Lower bounds from spin-reflection positivity for o-divinylbenzene in the Pariser–Parr–Pople model

The molecule is C₁₀H₁₀, with the SMILES C=Cc1ccccc1C=C. Its 10 carbons, numbered in that order, have one π orbital each, and the 10 bonds are 1–2–…–10 and 3–8. The Hamiltonian is H = −Σ tᵢⱼhᵢⱼ + U Σ nᵢ↑nᵢ↓ + Σ Vᵢⱼ(nᵢ − 1)(nⱼ − 1), where hᵢⱼ = Σσ (c†ᵢσ cⱼσ + h.c.) hops along a bond. The hopping tᵢⱼ is 2.6 eV on 1–2 and 9–10, 2.2 eV on 2–3 and 8–9, and 2.4 eV on the other bonds, with U = 11.26 eV. The geometry is idealized as flat, with bonds of 1.4 Å, regular rings, radial bonds from the rings and 120° angles in the chains; 1–2–3–8 and 3–8–9–10 are trans. The last sum has each pair of atoms once. At r Å apart, Vᵢⱼ is Ohno's form U/√(1 + (Ur/14.4)²) rounded to 0.01 eV, which at the shortest distances gives 7.59 eV at 1.40 Å, 5.25 eV at 2.425 Å and 4.68 eV at 2.80 Å.

E(M) is the lowest energy of this finite lattice model with 10 π electrons and Sᶻ = M, that is, with total spin at least M. We certify these energies and the spin gap.

Bounds are rounded outwards (lower ones down, upper ones up), unless marked ≈. Differences and percentages come from the printed numbers, and errors marked < are rounded up.

Atoms 1, 3, 5, 7 and 9 form one sublattice, against five in the other, and we start from half the difference, M = 0. Exchange particles and holes for the down spins, with a sign on one sublattice. A state becomes a 252×252 matrix W, indexed by the occupations a of five up electrons and b of five down holes. H acts as L(W) = TW + WT + D∘W, where T is the spinless hopping, ∘ multiplies entries, and D(a, b) = ½Σᵢⱼ Vᵢⱼ(aᵢ − bᵢ)(aⱼ − bⱼ) with Vᵢᵢ = 11.26 eV. Moving one electron from atom 1 to 2 costs D = 11.26 − 7.59 = 3.67 eV. The matrix V has no eigenvalue below 1.66 eV, so the cross term −a·Vb is minus a Gram matrix.

Replacing a Hermitian W by |W| can't raise that term and changes no other, so some lowest state has W₀ ⪰ 0 (Lieb). If W ≻ 0 and L(W) ⪰ eW, then E(0) tr(W₀W) = tr(W₀L(W)) ≥ e tr(W₀W). This matrix form of Barta's bound needs only 252×252 factorizations for 63,504 amplitudes. The Hückel levels are ±5.318, ±3.404, ±3.399, ±2.019 and ±1.505 eV. W = 1 has L(W) = 2T, so the lowest five give e ≈ 2×(−15.645) = −31.290 eV. The best determinant found gives −21.26685 eV and a converged Lanczos vector −22.70610 eV. Errors below are measured from the latter, as shares of the correlation energy between the two, 1.43925 eV.

The matrix exp(−βT) is a projected spin-density-wave state, and multiplying its entries by exp(−gD), a Jastrow factor, keeps it positive (β and g are in 1/eV). With tr W² = 1 and δ = 10⁻⁷ added to the diagonal, the largest e and the Rayleigh quotient bracket E(0) (a dash is below −100):

β | g = 0 | g = 0.02 | g = 0.05 | g = 0.07 | g = 0.1
0.3 | [−29.4, −20.1] | [−24.8, −19.8] | [−24.2, −19.2] | [−24.5, −18.7] | [−24.9, −17.8]
0.5 | [–, −21.6] | [−68, −21.95] | [−25.7, −22.02] | [−23.40, −21.88] | [−24.0, −21.4]
0.7 | [–, −21.6] | [–, −22.10] | [−40, −22.48] | [−25.2, −22.55] | [−24.1, −22.39]
1.5 | [–, −21.2] | [–, −21.81] | [−71, −22.39] | [−53, −22.57] | [−42, −22.60]
3 | [–, −21.1] | [–, −21.78] | [–, −22.37] | [–, −22.56] | [–, −22.59]
10 | [–, −21.1] | [–, −21.78] | [–, −22.37] | [–, −22.56] | [–, −22.59]

The best lower bound here, at β = 0.5 and g = 0.07, errs by 48%, and the best upper bound, at β = 1.5 and g = 0.1, by 7.4%. The latter state's own lower bound is worse than that of W = 1. Lanczos vectors grown from W = 1 needn't be positive, so δ is tuned for their lower bounds.

steps | least eigenvalue of W | δ | E(0) ≥ | error | E(0) ≤ | error
4 | −0.05 | 0.1 | −25.91 | 223% | −17.942 | 331%
8 | −0.008 | 0.1 | −23.67 | 67% | −22.547 | 11%
12 | −7×10⁻⁴ | 0.03 | −24.03 | 92% | −22.7033 | 0.19%
16 | −9×10⁻⁵ | 0.001 | −22.95 | 17% | −22.70604 | 0.0042%
24 | −3×10⁻⁶ | 3×10⁻⁵ | −22.7120 | 0.41% | −22.70610 | <0.0007%

After 61 Lanczos steps, W's eigenvalues begin 0.946, 0.164, 0.160, 0.107 and 0.106. With δ = 10⁻⁷ it proves −22.70612 ≤ E(0) ≤ −22.70610 eV, in 0.3 s. Other sectors go the same way.

M | size of W | free electrons | E(M) ≥ | E(M) ≤ | E(M) − E(M − 1)
0 | 252 | −31.290 | −22.7062 | −22.7061 | –
1 | 210 | −28.280 | −20.0448 | −20.0447 | [2.6613, 2.6615]
2 | 120 | −24.242 | −16.7969 | −16.7968 | [3.2478, 3.2480]
3 | 45 | −17.444 | −12.1384 | −12.1383 | [4.6584, 4.6586]
4 | 10 | −10.636 | −7.1271 | −7.1270 | [5.0112, 5.0114]
5 | 1 | 0.000 | 0.0000 | 0.0000 | [7.1270, 7.1271]

So the ground state is a singlet, and the lowest state of higher spin is 2.6613 to 2.6615 eV above it, against 3.010 eV for free electrons.